Density-matrix conditions for a seven-site cluster with 16 bonds in the attractive Hubbard model

The seven sites have one orbital each, and the 16 bonds are 1–2–…–7, 1–3, 1–5, 1–6, 1–7, 2–5, 2–6, 2–7, 3–5, 3–6 and 4–7. The Hamiltonian is H = −t Σ hᵢⱼ + Σ εᵢnᵢ + U Σ nᵢ↑nᵢ↓, where hᵢⱼ = Σσ (c†ᵢσ cⱼσ + h.c.) hops along a bond. Here t = −1 and U = −2, so energies are in units of |t|. The site energy εᵢ is −2 on site 4, and 0 elsewhere.

We bound E₀, the lowest energy of this finite lattice model with six electrons and any spin, by minimizing ⟨H⟩ under conditions that every two-electron density matrix obeys. The dual solutions are verified in interval arithmetic.

Bounds are rounded outwards (lower ones down, upper ones up, after a tiny safety margin that can shift even round values). Gaps, gains and their percentages come from the printed numbers, and those marked ≤ are rounded up.

The one-electron levels are −3.333, −1 (three times), −0.670, 0.388 and 4.614, so six free electrons leave an open shell, with four in the three orbitals at −1. The best determinant found gives E₀ ≤ −14.5913 and a Lanczos vector of spin 0 over 1225 determinants gives E₀ ≤ −14.8748, a correlation energy of 0.2835.

Averaged over spin rotations and the 12 permutations of the sites that preserve H, the one- and two-electron density matrices have 159 distinct entries, which fix ⟨H⟩ and are tied by ⟨Σnᵢ⟩ = 6 and ⟨c†c(Σnᵢ − 6)⟩ = 0. Condition D asks for ⟨A†A⟩ ≥ 0 for every combination A of products cc, which gives blocks of 28 singlet and 21 triplet pairs. Alone, it lets all 15 electron pairs take the ground state of two electrons with the one-body terms divided by 5. That energy is at least −2.9024 for a singlet and −0.8666 for a triplet, so E₀ ≥ 15×(−2.9024) = −43.5360. This puts 5.98 electrons in one orbital.

Q does the same for c†c†, and G for c†c less a constant, with 49 charge and 49 spin operators. T1 and T2 ask for ⟨A†A + AA†⟩ ≥ 0 with A made of ccc or of c†cc, in which three-electron terms cancel; T2 has 343 spin-½ and 147 spin-3/2 operators. Symmetry splits the blocks further.

conditions | largest block | seconds | E₀ ≥ | gap/correlation energy
DQ | 17 | 0.08 | −34.547 | 6939%
DG | 27 | 0.1 | −14.9280 | 19%
DQG | 27 | 0.1 | −14.9052 | 11%
DQG + T1 | 50 | 0.3 | −14.8999 | 8.9%
DQG + T2 terms within a bond | 53 | 0.2 | −14.9049 | 11%
DQG + T2 terms on any two sites | 71 | 0.3 | −14.8968 | 7.8%
DQG + T1 + T2 | 155 | 1.7 | −14.8801 | 1.9%

The optima found violate the missing conditions by these lowest eigenvalues, for A with a unit vector of coefficients over distinct products of spin orbitals.

optimum | Q (singlet, triplet) | G (charge, spin) | T1 (spin ½, 3/2) | T2 (spin ½, 3/2)
D | −2.0, −2.0 | −0.15, −12 | −2.0, −2.0 | −12, −12
DQ | imposed | −2.0, −2.0 | −0.50, −0.50 | −2.0, −2.0
DG | −0.053, −0.014 | imposed | −0.054, −0.018 | −0.084, −0.052
DQG | imposed | imposed | −0.048, −0.0039 | −0.068, −0.055
DQG + T1 | imposed | imposed | imposed | −0.0075, −0.0038

A most violated T2 operator at the DQG optimum has 3%, 35% and 62% of its weight on one, two and three sites. Of the 0.0251 that T1 and T2 gain together, T1 alone brings 21% and T2 within bonds 1%. Taking one block out of DQG lowers its unrounded bound by 19.092 for G's spin block, 0.019 for D's singlets, 0.012 for Q's singlets, 0.008 for G's charge block and 0.001 for D's triplets, and by under 0.001 for Q's triplets. Some of the uncertified optimal moments compare with the symmetry-averaged trial state's as follows.

moment | DQ | DQG | all five | trial state
⟨n₁⟩ | 0.858 | 1.061 | 1.074 | 1.083
⟨n₃⟩ | 0.827 | 0.458 | 0.426 | 0.410
⟨n₄⟩ | 0.981 | 1.597 | 1.621 | 1.626
⟨n₇⟩ | 0.790 | 0.304 | 0.307 | 0.307
⟨n₁↑n₁↓⟩ | 2.047 | 0.446 | 0.450 | 0.453
⟨n₃↑n₃↓⟩ | 1.981 | 0.151 | 0.135 | 0.128
⟨n₄↑n₄↓⟩ | 2.435 | 0.688 | 0.700 | 0.702
⟨n₇↑n₇↓⟩ | 1.923 | 0.061 | 0.058 | 0.057
⟨h₁₂⟩ | −0.283 | −0.618 | −0.619 | −0.623
⟨h₁₃⟩ | −0.241 | −0.291 | −0.295 | −0.296
⟨h₁₇⟩ | −0.247 | −0.374 | −0.384 | −0.387
⟨h₃₄⟩ | −0.108 | −0.649 | −0.634 | −0.631
⟨h₃₅⟩ | −0.346 | −0.162 | −0.108 | −0.081
⟨S₁·S₂⟩ | −0.034 | −0.037 | −0.038 | −0.039
⟨S₁·S₃⟩ | −0.026 | −0.011 | −0.011 | −0.011
⟨S₁·S₇⟩ | −0.024 | −0.018 | −0.019 | −0.019
⟨S₃·S₄⟩ | −0.005 | −0.038 | −0.039 | −0.039
natural occupation 2 | 1.000 | 1.370 | 1.383 | 1.394
natural occupation 3 | 1.000 | 1.370 | 1.383 | 1.394
natural occupation 4 | 1.000 | 0.701 | 0.734 | 0.742
natural occupation 5 | 1.000 | 0.539 | 0.480 | 0.450

As the electron number N varies, the first three rungs give these lower bounds.

N | best determinant | trial spin | E₀ ≤ | DQ | DG | DQG | last gap/correlation energy
2 | −7.59359 | 0 | −7.63712 | −7.63713 | −7.63713 | −7.63713 | ≤0.03%
3 | −8.793 | 1/2 | −8.825 | −11.564 | −8.912 | −8.912 | 272%
4 | −11.085 | 0 | −11.274 | −17.295 | −11.294 | −11.288 | 7.4%
5 | −12.388 | 1/2 | −12.525 | −24.973 | −13.122 | −13.104 | 423%
6 | −14.5913 | 0 | −14.8748 | −34.547 | −14.9280 | −14.9052 | 11%
7 | −16.132 | 1/2 | −16.211 | −44.001 | −16.719 | −16.691 | 608%
8 | −18.194 | 0 | −18.421 | −36.392 | −18.488 | −18.461 | 18%